Diamagnetism and the Landau bound combined

(a) A particle in the plane has H = Π² + V, where Π = p − A and ħ = 2m = 1. The field curl A is B = 3r² + 1, and V = 3r⁴ − r². Enclose its lowest energy E₀ over all angular momenta.
(b) As in (a), with B = 3r² + 2.
(c) As in (a), with B = 3r² + 6.

Bounds are rounded outwards (lower ones down, upper ones up). Gaps and percentages come from the rounded numbers as printed.

(a) As [Π₁, Π₂] = iB, Π² − B is a square. By the diamagnetic inequality also Π² ≥ div W − W² for any radial field W, with div W = W′ + W/r. Mixing them in shares θ and 1 − θ gives H ≥ U = V + θB + (1 − θ)(div W − W²).

θ = 1 has U = 3r⁴ + 2r² + 1, and so E₀ ≥ 1.

θ = 0 with W = r²/2 + 4r/3 has
  U = 3r⁴ − r² + (−r⁴/4 − 4r³/3 − 16r²/9 + 3r/2 + 8/3) = 11r⁴/4 − 4r³/3 − 25r²/9 + 3r/2 + 8/3
  U − 1551/625 = (r − 4/5)²(11r²/4 + 46r/15 + 347/1200) + 287r²/3600 ≥ 0
so E₀ ≥ 1551/625 > 2.481.

θ = 1/4 with W = 2r²/3 + 5r/3 has
  U = 3r⁴ − r² + (1/4)(3r² + 1) + (3/4)(−4r⁴/9 − 20r³/9 − 25r²/9 + 2r + 10/3) = 8r⁴/3 − 5r³/3 − 7r²/3 + 3r/2 + 11/4
  U − 8/3 = 8r⁴/3 − 5r³/3 − 7r²/3 + 3r/2 + 1/12 = (r − 4/5)²(8r²/3 + 13r/5 + 3/25) + 7r/250 + 49/7500 ≥ 0
so E₀ ≥ 8/3 > 2.666.

Upper bound. Take A azimuthal, of size 3r³/4 + r/2. Radial states see the potential 9r⁶/16 + 15r⁴/4 − 3r²/4. Take ψ = (1 + 4r²/3)φ with φ = e^(−2r²), so that ψ′/φ = −16r³/3 − 4r/3. Averaging over the normalized φ², ⟨rⁿ⁺²⟩/⟨rⁿ⟩ = (n + 2)/8, so ⟨r²⟩ = 1/4, ⟨r⁴⟩ = 1/8, ⟨r⁶⟩ = 3/32, ⟨r⁸⟩ = 3/32 and ⟨r¹⁰⟩ = 15/128. Then
  norm = ⟨16r⁴/9 + 8r²/3 + 1⟩ = 2/9 + 2/3 + 1 = 17/9
  kinetic = ⟨256r⁶/9 + 128r⁴/9 + 16r²/9⟩ = 8/3 + 16/9 + 4/9 = 44/9
  potential = ⟨r¹⁰ + 49r⁸/6 + 443r⁶/48 + 7r⁴/4 − 3r²/4⟩ = 15/128 + 49/64 + 443/512 + 7/32 − 3/16 = 911/512
and E₀ ≤ (44/9 + 911/512)/(17/9) = 30727/8704 < 3.531.

So 2.666 ≤ E₀ ≤ 3.531, a gap of 29% of ⟨Π²⟩ (3.01). Numerically (uncertified) E₀ ≈ 3.5182. On the same scale the lower bounds 1.000, 2.481 and 2.666 miss it by 84%, 34% and 28%, and the upper by 0.43%.

(b) θ = 1 has U = 3r⁴ + 2r² + 2, and so E₀ ≥ 2.

θ = 0 with W = 3r²/4 + 5r/4 has
  U = 3r⁴ − r² + (−9r⁴/16 − 15r³/8 − 25r²/16 + 9r/4 + 5/2) = 39r⁴/16 − 15r³/8 − 41r²/16 + 9r/4 + 5/2
  U − 5/2 = 39r⁴/16 − 15r³/8 − 41r²/16 + 9r/4 = r(r − 1)²(39r/16 + 2) + r(r − 1/2)² ≥ 0
so E₀ ≥ 5/2 = 2.5.

θ = 1/2 with W = 3r²/4 + 9r/4 has
  U = 3r⁴ − r² + (1/2)(3r² + 2) + (1/2)(−9r⁴/16 − 27r³/8 − 81r²/16 + 9r/4 + 9/2) = 87r⁴/32 − 27r³/16 − 65r²/32 + 9r/8 + 13/4
  U − 46/15 = r(r − 4/5)²(87r/32 + 213/80) + (391/800)(r − 3/5)² + 3r/400 + 443/60000 ≥ 0
so E₀ ≥ 46/15 > 3.06.

Upper bound. Take A azimuthal, of size 3r³/4 + r. Radial states see the potential 9r⁶/16 + 9r⁴/2. The state ψ = e^(−ar²/2) has ⟨rⁿ⁺²⟩/⟨rⁿ⟩ = (n + 2)/(2a), and kinetic energy a. So ⟨H⟩ = a + 27/(8a³) + 9/a², which has a minimum near a = 2.79, and a = 3 gives E₀ ≤ 3 + 1/8 + 1 = 33/8 < 4.13.

So 3.06 ≤ E₀ ≤ 4.13, a gap of 29% of ⟨Π²⟩ (3.63). Numerically (uncertified) E₀ ≈ 4.022. On the same scale the lower bounds 2.00, 2.50 and 3.06 miss it by 56%, 42% and 27%, and the upper by 3.0%.

(c) θ = 1 has U = 3r⁴ + 2r² + 6, and so E₀ ≥ 6.

θ = 0 with W = r²/2 + 3r/2 has
  U = 3r⁴ − r² + (−r⁴/4 − 3r³/2 − 9r²/4 + 3r/2 + 3) = 11r⁴/4 − 3r³/2 − 13r²/4 + 3r/2 + 3
  U − 17/8 = 11r⁴/4 − 3r³/2 − 13r²/4 + 3r/2 + 7/8 = r(r − 1)²(11r/4 + 4) + 2(r − 5/8)² + 3/32 ≥ 0
so E₀ ≥ 17/8 = 2.125.

θ = 9/10 with W = r² + 5r has
  U = 3r⁴ − r² + (9/10)(3r² + 6) + (1/10)(−r⁴ − 10r³ − 25r² + 3r + 10) = 29r⁴/10 − r³ − 4r²/5 + 3r/10 + 32/5
  U − 51/8 = 29r⁴/10 − r³ − 4r²/5 + 3r/10 + 1/40 = r(r − 1/2)²(29r/10 + 19/10) + (3/8)(r − 7/30)² + 11/2400 ≥ 0
so E₀ ≥ 51/8 = 6.375.

Upper bound. Take A azimuthal, of size 3r³/4 + 3r. Radial states see the potential 9r⁶/16 + 15r⁴/2 + 8r². The state ψ = e^(−ar²/2) has ⟨rⁿ⁺²⟩/⟨rⁿ⟩ = (n + 2)/(2a), and kinetic energy a. So ⟨H⟩ = a + 27/(8a³) + 15/a² + 8/a, which has a minimum near a = 4.01, and a = 4 gives E₀ ≤ 4 + 27/512 + 15/16 + 2 = 3579/512 < 6.991.

So 6.375 ≤ E₀ ≤ 6.991, a gap of 9.0% of ⟨Π²⟩ (6.85). Numerically (uncertified) E₀ ≈ 6.9611. On the same scale the lower bounds 6.000, 2.125 and 6.375 miss it by 14%, 71% and 8.6%, and the upper by 0.44%.